Frustrating spins 1 on a 7-site fragment of the triangular lattice

All 7 sites have spin s = 1. H = Σ J Sᵢ·Sⱼ over 9 bonds:
J = 3 on 3–4, 3–6, 4–5, 5–7
J = 2 on 1–4, 2–4
J = x on 1–2, 1–3, 2–5
As x rises from 0, bound the first point x* at which the ground state's total spin changes.

Bounds are rounded outwards (lower ones down, upper ones up), and the intercepts and slopes of the states' lines are rounded up. Percentages come from the printed bounds.

Write H = A + xB. For x ≤ 0, Lieb–Mattis applies to the sublattices {1,2,3,5} and {4,6,7}, of spins 4×1 = 4 and 3×1 = 3, so S = 1. Let E be the lowest energy with S = 1, and F that of the other 7 sectors. Certified diagonalization (<0.1 s) gives, at x = 0:
S | multiplets | energy ≥ | slope ⟨B⟩ ≤
0 | 36 | −20.202 | −0.106
1 | 91 | −21.944 | 2.595
2 | 105 | −20.494 | 2.358
3 | 84 | −18.046 | 2.230
4 | 49 | −13.649 | 2.444
The 3 sectors left out have energy ≥ −7.801.

Split B into solvable pieces, with S(…) summing spins:
  0.5 S₁·S(2,3) ≥ −0.5×1×(2 + 1) = −1.5; likewise S₂·S(1,5)
  0.5 S₁·S₃ ≥ −0.5×1×(1 + 1) = −1; likewise S₂·S₅
Pairs in several pieces get their full J: 2×0.5 = 1 on 1–2, 1–3 (and pairs equivalent by symmetry). So B ≥ −2×1.5 − 2×1 = −5. By Weyl, F ≥ −20.494 − 5x while E's state at x = 0 gives E ≤ −21.943 + 2.595x, so x* ≥ 1.449/7.595 ≥ 0.190.

E and F are concave, so they lie above their chords and below their states' lines ⟨A⟩ + x⟨B⟩. The spin holds while one of E's lines is under F's chords, and has changed once one of F's lines is under E's chords. A coarse scan first finds the spin changed at x = 1, so start there.
x = 1: E ≥ −19.889 with line −19.054 − 0.833x, and F ≥ −20.619 (S = 0) with line −19.847 − 0.77x.
  −21.943 + 2.595x minus F's chord is −1.449 at 0 and 1.271 at 1, so x* ≥ 1×1.449/2.72 ≥ 0.53.
  −19.847 − 0.77x minus E's chord is 2.097 at 0 and −0.728 at 1, so x* ≤ 1×2.097/2.825 ≤ 0.75.
x = 0.6: E ≥ −20.459 with line −21.842 + 2.307x, and F ≥ −20.375 (S = 0) with line −20.093 − 0.467x.
  [0, 0.6] is safe: at worst, at 0.6, −20.457 < −20.375.
  −21.842 + 2.307x minus F's chord is −0.0828 at 0.6 and 1.084 at 1, so x* ≥ 0.6 + 0.4×0.0828/1.1668 ≥ 0.628.
  −20.093 − 0.467x minus E's chord is 0.0858 at 0.6 and −0.671 at 1, so x* ≤ 0.6 + 0.4×0.0858/0.7568 ≤ 0.646.
x = 0.65: E ≥ −20.3447 with line −21.8163 + 2.2642x, and F ≥ −20.3987 (S = 0) with line −20.0738 − 0.4996x.
  −21.8163 + 2.2642x minus F's chord is −0.08278 at 0.6 and 0.05413 at 0.65, so x* ≥ 0.6 + 0.05×0.08278/0.13691 ≥ 0.6302.
  −20.0738 − 0.4996x minus E's chord is 0.08544 at 0.6 and −0.05384 at 0.65, so x* ≤ 0.6 + 0.05×0.08544/0.13928 ≤ 0.6307.

So 0.6302 ≤ x* ≤ 0.6307. The width is 0.079% of the lower end, and Weyl's bound reached 30% of that end. To first order in x, S = 0 would cross at (−20.202 + 21.944)/(2.595 + 0.106) ≈ 0.645. Classical spins start to cant near 0.614. Further diagonalization finds a ground state with S = 0 at x = 0.632 and 1; S = 1 at x = 2, 3, 4, 6, 10 and 20.